Weighted clusters for the spin-1/2 J–Q model on a six-coordinated hexagonal net, J = (1, 1, 1), Q = 1

Spins 1/2 sit on an infinite six-coordinated hexagonal net. Its 3D cell has six sites (A1 to A6), and A2(0,0,−1) is A2 shifted by (0,0,−1) cells. Each cell's 18 bonds form three symmetry classes:
class 1, J₁ = 1: A1–A2(0,0,−1), A1–A5(1,0,1), A2–A6, A3–A4(0,0,−1), A3–A6(−1,0,1), A4–A5 (making chains)
class 2, J₂ = 1: A1–A2, A1–A5(1,0,0), A2–A6(0,0,1), A3–A4, A3–A6(−1,0,0), A4–A5(0,0,1) (making chains)
class 3, J₃ = 1: A1–A4, A1–A6(0,1,0), A2–A3, A2–A5(0,−1,1), A3–A5(0,−1,0), A4–A6(0,1,1) (making chains)
H = Σ J Sᵢ·Sⱼ − Q Σ R counts each bond once, with Q = 1 and ħ = 1. Each cell has a term R on the rings A1–A2–A3–A4, A1–A5(1,0,0)–A3(1,1,0)–A6(0,1,0) and A2–A5(0,−1,1)–A4(0,−1,0)–A6(0,0,1). On a ring 1–2–3–4, R = Π₁₂Π₃₄ + Π₁₄Π₂₃, with the singlet projector Πᵢⱼ = 1/4 − Sᵢ·Sⱼ. Bound the ground-state energy per site, e.

Bounds are rounded outwards (lower ones down, upper ones up). Unless stated otherwise, gaps and percentages come from the printed numbers.

Let c₁, c₂, c₃ be the means of ⟨S·S⟩ over each class and r that of ⟨R⟩ over the rings. Then e = c₁ + c₂ + c₃ − 0.5 r. One bond has S·S = −3/4, 1/4 at total spin 0, 1, with levels −0.75, 0.25. R lies between 0 and 3/2. Term by term, e ≥ −3 × 0.75 − (1/2) × 1.5 = −3.0000.

Any state bounds e from above. These repeat a unit along the given cell vectors, perhaps with commuting or disjoint gates on top, so that interval arithmetic can evaluate them on the infinite lattice.
optimized unit | repeated by | e ≤
18 unentangled spins | (2,1,0) (1,2,0) (0,0,1) | −0.8203
one 16-site and one 8-site cluster | (1,2,0) (1,0,0) (0,0,2) | −0.9521
one 16-site and one 8-site cluster joined by six 4-site gates | (1,2,0) (1,0,0) (0,0,2) | −1.0261

For Anderson's cluster bound, spread one cell's total couplings, 6 for c₁, 6 for c₂, 6 for c₃ and −3 for r, over the matching terms in a cluster, to make an operator W. Averaged over its symmetry copies, ⟨W⟩ = 6e in the ground state, so e ≥ λ/6 for its lowest eigenvalue λ. The weights can be tuned, and other terms added with weights that cancel over equivalent places, since neither changes that average. These are six of 47 clusters tried with tuned weights, each the best trade-off of bound and simplicity in its size range, except V, picked as a weaker contrast:
I, a pentagon with two of its 19 neighbours: A1, A2, A3, A4(0,0,−1), A6(0,1,0), A4, A5(1,0,0)
II, a pentagon with four of its 19 neighbours: A1, A2, A3, A4(0,0,−1), A6(0,1,0), A4, A2(0,0,−1), A1(0,0,−1), A5(1,0,0)
III, a pentagon with six of its 19 neighbours: A1, A2, A3, A4(0,0,−1), A6(0,1,0), A4, A2(0,0,−1), A1(0,0,−1), A5, A5(1,0,0), A3(0,0,−1)
IV, A1 with its six neighbours and six further sites: A1, A2, A5(1,0,0), A4, A6(0,1,0), A2(0,0,−1), A5(1,0,1), A3, A3(1,1,0), A4(0,0,−1), A6(0,1,1), A1(0,0,1), A1(0,0,−1)
V, a pentagon with eight of its 19 neighbours: A1, A2, A3, A4(0,0,−1), A6(0,1,0), A4, A2(0,0,−1), A1(0,0,−1), A5, A5(1,0,0), A3(0,0,−1), A3(1,1,0), A2(0,1,−1)
VI, a square with twelve of its 16 neighbours: A1, A2, A3, A4, A1(0,0,1), A2(0,0,−1), A3(0,0,1), A4(0,0,−1), A5(0,−1,0), A6(0,1,0), A5(0,−1,1), A6(0,1,1), A5, A6, A5(1,0,1), A6(−1,0,1)

The table has certified lower bounds on e, with the number of free weights in brackets. The gap is from a row's best bound to the best trial state's energy, relative to 0.9636, that state's depth below the infinite-temperature energy −0.0625.
cluster | sites | bonds by class | equal weights | tuned weights | added pair terms | added four-site terms | gap | seconds
I | 7 | 1+3+4 | −1.6998 | −1.5705 (5) | −1.5420 (10) | −1.5363 (19) | 53% | <0.1
II | 9 | 3+4+5 | −1.7196 | −1.3962 (9) | −1.3187 (22) | −1.3006 (118) | 28% | 2
III | 11 | 4+6+6 | −1.6018 | −1.3430 (5) | −1.2999 (14) | −1.2889 (86) | 27% | 4
IV | 13 | 6+6+8 | −1.4704 | −1.3190 (7) | −1.2270 (21) | not run | 21% | 2
V | 13 | 4+8+8 | −1.4689 | −1.3283 (8) | −1.2826 (26) | not run | 27% | 3
VI | 16 | 8+6+10 | −1.6311 | −1.5693 (4) | −1.5406 (12) | not run | 53% | 23
On IV, tuned weights close 34% of the gap from −1.4704 and added pair terms 21%. The 13 sites of IV beat the 16 of VI by 0.3136.

Number the sites of IV from 1 to 13. Each row's terms share its weight evenly.
for | terms | equal weight | mean in a ground state of that W | tuned weight
c₁ | 1–6, 1–7 | 2 | −0.173 | 4.7
c₁ | 2–12, 3–13 | 2 | −0.266 | 0.9
c₁ | 8–10, 9–11 | 2 | −0.230 | 0.4
c₂ | 1–2, 1–3 | 2 | −0.387 | 6.9
c₂ | 4–8, 5–9 | 2 | −0.552 | −1.8
c₂ | 6–13, 7–12 | 2 | −0.598 | 0.9
c₃ | 1–4, 1–5 | 1.5 | −0.230 | 4.6
c₃ | 2–8, 3–9 | 1.5 | −0.317 | −1.2
c₃ | 4–11, 5–10 | 1.5 | −0.234 | 1.4
c₃ | 10–13, 11–12 | 1.5 | −0.160 | 1.2
r | 1–2–8–4, 1–3–9–5 | −3 | 0.999 | −3
Equal weights let c₂ be −0.598 on 6–13 but −0.387 on the equivalent 1–2. Tuning gives these two terms the weights 0.45 and 3.5, and both means become −0.394 in a mixture of the tuned W's lowest states. For total Sᶻ = 1/2, 3/2, 5/2, 7/2, 9/2, W's lowest levels are −7.9175, −7.9079, −7.6283, −7.2013, −6.1121, and no other sector goes below the least of them. With these rounded weights, interval Cholesky factorization proves W ≥ −7.9176, so e ≥ −1.3196. The table's −1.3190 comes from a separate certificate, with the weights tuned to seven decimals.

That optimum still tells apart operators that the lattice makes equivalent. Added terms equalize the sets (a), (b) and (c) in turn, each the best of up to four tried, using seven of the 14 further free weights.
set | added terms | mean just before its turn | weight
(a) | S·S on 2–11, 3–10 | −0.042 | 0.31
(a) | S·S on 4–7, 5–6 | 0.160 | 1.07
(a) | S·S on 4–9, 5–8 | −0.070 | −1.38
(b) | S·S on 1–10, 1–11 | −0.013 | 0.83
(b) | S·S on 4–5 | 0.038 | 0.2
(b) | S·S on 4–12, 5–13 | −0.050 | −0.12
(b) | S·S on 6–8, 7–9 | −0.206 | −0.91
(c) | S·S on 1–8, 1–9 | 0.107 | −2.09
(c) | S·S on 2–4, 3–5 | 0.166 | 2.31
(c) | S·S on 6–10, 7–11 | 0.117 | −0.22
The eleven earlier weights are now 6.01, −0.07, 0.06, 8.01, −2.16, 0.15, 6.88, −1.22, 0.36, −0.02, −3. With this rounding, W ≥ −7.4425, so e ≥ −1.2405, a gain of 0.0791. With unrounded weights, the three steps bring 66.5%, 16.7% and 16.8% of the gain. The table's −1.2270 comes from a separate certificate, with all 21 free weights tuned to seven decimals.

The best lower bound is the table's entry for IV with added pair terms, whose certificate isn't printed. So −1.2270 ≤ e ≤ −1.0261, which is 0.2058 to 0.4067 below the unentangled state's −0.8203. Diagonalizing 18 sites with periods (1,1,−2) (1,0,0) (0,1,1) gives an uncertified −0.8946, which the upper bound rules out for the infinite lattice.
uncertified mean | optimum of cluster IV | best trial state | difference × coefficient in e
c₁ | −0.2471 | −0.2197 | 0.0274
c₂ | −0.3821 | −0.3311 | 0.0510
c₃ | −0.2089 | −0.1630 | 0.0459
r | 0.7775 | 0.6247 | 0.0764
The last column adds up to 0.2007, which differs from cluster IV's gap of 0.2009 owing to rounding.

Retuning cluster IV, without added terms, at other values of Q gives these bounds, beside its uncertified means:
Q | e ≥ | c₁ | c₂ | c₃ | r
0.25 | −1.0252 | −0.31 | −0.37 | −0.25 | 0.72
0.5 | −1.1187 | −0.28 | −0.38 | −0.26 | 0.77
0.75 | −1.2171 | −0.26 | −0.39 | −0.27 | 0.80
1.25 | −1.4236 | −0.22 | −0.40 | −0.28 | 0.84
1.5 | −1.5301 | −0.21 | −0.40 | −0.28 | 0.86
2 | −1.7474 | −0.19 | −0.40 | −0.29 | 0.88
Used as a trial state at another Q, the original ground state has energy e + (−0.5 r)(Q − 1), which can't be below that row's bound. Since e ≤ −1.0261, Q = 2 gives r ≤ (−1.7474 + 1.0261)/(−0.5) ≤ 1.443.